Bounds from concavity in the Hubbard model with exchange on the three-leg ladder at n = 1

Spin-½ electrons move on an infinite one-dimensional lattice with sites A, B and C in each cell. Each cell's bonds, with the far end's cell offset in brackets, are of three types:
  α (legs): A–A(1), C–C(1)
  β (legs): B–B(1)
  γ (rungs): A–B, B–C
Coordination numbers are 3 for A and C, and 4 for B.

  H = Σ_bonds [−t T_ij + J S_i·S_j] + Σ_sites (U/2) q_i²,

with T_ij = Σ_σ (c†_iσ c_jσ + h.c.), q_i = n_i − 1 and S_i the spin at i. Here t = 1, J = 1 and U = 8. There is n = 1 electron per site, and e is the ground-state energy per site. What do energy bounds at other values of J prove about w = ⟨∂H/∂J⟩ per site, in any ground state at J = 1?

Bounds on e and w are rounded outwards (lower ones down, upper ones up). Gaps come from the printed numbers.

Here w = (2/3)⟨S_i·S_j on α bonds⟩ + (1/3)⟨S_i·S_j on β bonds⟩ + (2/3)⟨S_i·S_j on γ bonds⟩, averaged over equivalent terms. The ground state at J = 1 is a trial state at any other J, so e(J) ≤ e(1) + (J − 1)w. A lower bound at a larger J therefore limits w from below, and one at a smaller J from above.

Lower bounds come from Anderson's argument. In a symmetry-averaged state equivalent terms have equal means, so one cell of H has the same mean as any cluster operator h with the same total coefficient for each type of term. That mean is at least the lowest level of h over all particle numbers. The equivalent sites are A ~ C. The coefficients are optimized on the sites A0 B0 A1 B1, and then on A0 B0 A1 B1 C1 A2 B2, there with T_ij and S_i·S_j allowed on further pairs, in 1 s a point. Sites are named by position, so B1 is site B of cell 1. Upper bounds are from matrix-product states of bond dimension up to 56. The gap between the two is given relative to the energy that the upper bound gains over uncorrelated sites, filled at random so as to minimize just the on-site terms. These have energy 0.

At J = 1, with sites numbered from 1 as listed, the coefficients on four sites round to
  h = −2 T_13 − T_24 − 2(T_12 + T_34)/2 + 2 S_1·S_3 + S_2·S_4 + 2(S_1·S_2 + S_3·S_4)/2 + 8(q_1² + q_3²)/2 + 4(q_2² + q_4²)/2.
With 0, 1, 2, … electrons the lowest levels are about 12.00, 5.70, 0.23, −2.29, −4.848, −2.29, 0.23, 5.70, 12.00. The proved minimum gives e ≥ −4.8483/3 ≥ −1.617.

At J = 2, the coefficients on four sites round to
  h = −2 T_13 − T_24 − 2(T_12 + T_34)/2 + 4 S_1·S_3 + 2 S_2·S_4 + 4(S_1·S_2 + S_3·S_4)/2 + 8(q_1² + q_3²)/2 + 4(q_2² + q_4²)/2.
The levels are about 12.00, 5.70, −0.87, −3.65, −7.128, −3.65, −0.87, 5.70, 12.00. The proved minimum gives e ≥ −7.1281/3 ≥ −2.377.

The table's other lower bounds, including all those on 7 sites, come from separate certificates that are not shown. Unless stated otherwise, what follows uses the better lower bound in each row.
J | lower bound, 4 sites | lower bound, 7 sites | upper bound | gap
0 | −0.889 | −0.575 | – | –
0.25 | −1.067 | −0.701 | – | –
0.5 | −1.247 | −0.833 | −0.708 | 18%
0.75 | −1.431 | −0.968 | – | –
1 | −1.617 | −1.106 | −0.973 | 14%
1.5 | −1.993 | −1.391 | – | –
2 | −2.377 | −1.683 | −1.519 | 11%
3 | −3.157 | −2.282 | – | –
4 | −3.953 | −2.895 | – | –

The chords from J = 1 are:
  to 0: w ≤ (−0.973 + 0.575) ≤ −0.398
  to 0.25: w ≤ (−0.973 + 0.701)/0.75 ≤ −0.362
  to 0.5: w ≤ (−0.973 + 0.833)/0.5 ≤ −0.280
  to 0.75: w ≤ (−0.973 + 0.968)/0.25 ≤ −0.020
  to 1.5: w ≥ (−1.391 + 0.973)/0.5 ≥ −0.836
  to 2: w ≥ (−1.683 + 0.973) ≥ −0.710
  to 3: w ≥ (−2.282 + 0.973)/2 ≥ −0.655
  to 4: w ≥ (−2.895 + 0.973)/3 ≥ −0.641
So −0.641 ≤ w ≤ −0.398, from J = 4 and 0. The trial state has −0.538 (uncertified). With four sites the range is −0.994 to −0.084. The short chord to 1.5 is not the best, and over so small a step the gap 0.133 amounts to 0.27 in w.

At J = 0.5 the best chords go to 4 and 0: w ≥ (−2.895 + 0.708)/3.5 ≥ −0.625 and w ≤ (−0.708 + 0.575)/0.5 ≤ −0.266, against −0.524 in the trial state.
At J = 2 the best chords go to 4 and 0: w ≥ (−2.895 + 1.519)/2 ≥ −0.688 and w ≤ (−1.519 + 0.575)/2 ≤ −0.472, against −0.555 in the trial state.
These two ranges overlap, so they do not prove that w changes at all. Concavity also fills in the table: e(1.25) is at least the average of −1.106 and −1.391, so at least −1.249, and at most −0.973 + 0.25 × (−0.398) ≤ −1.072.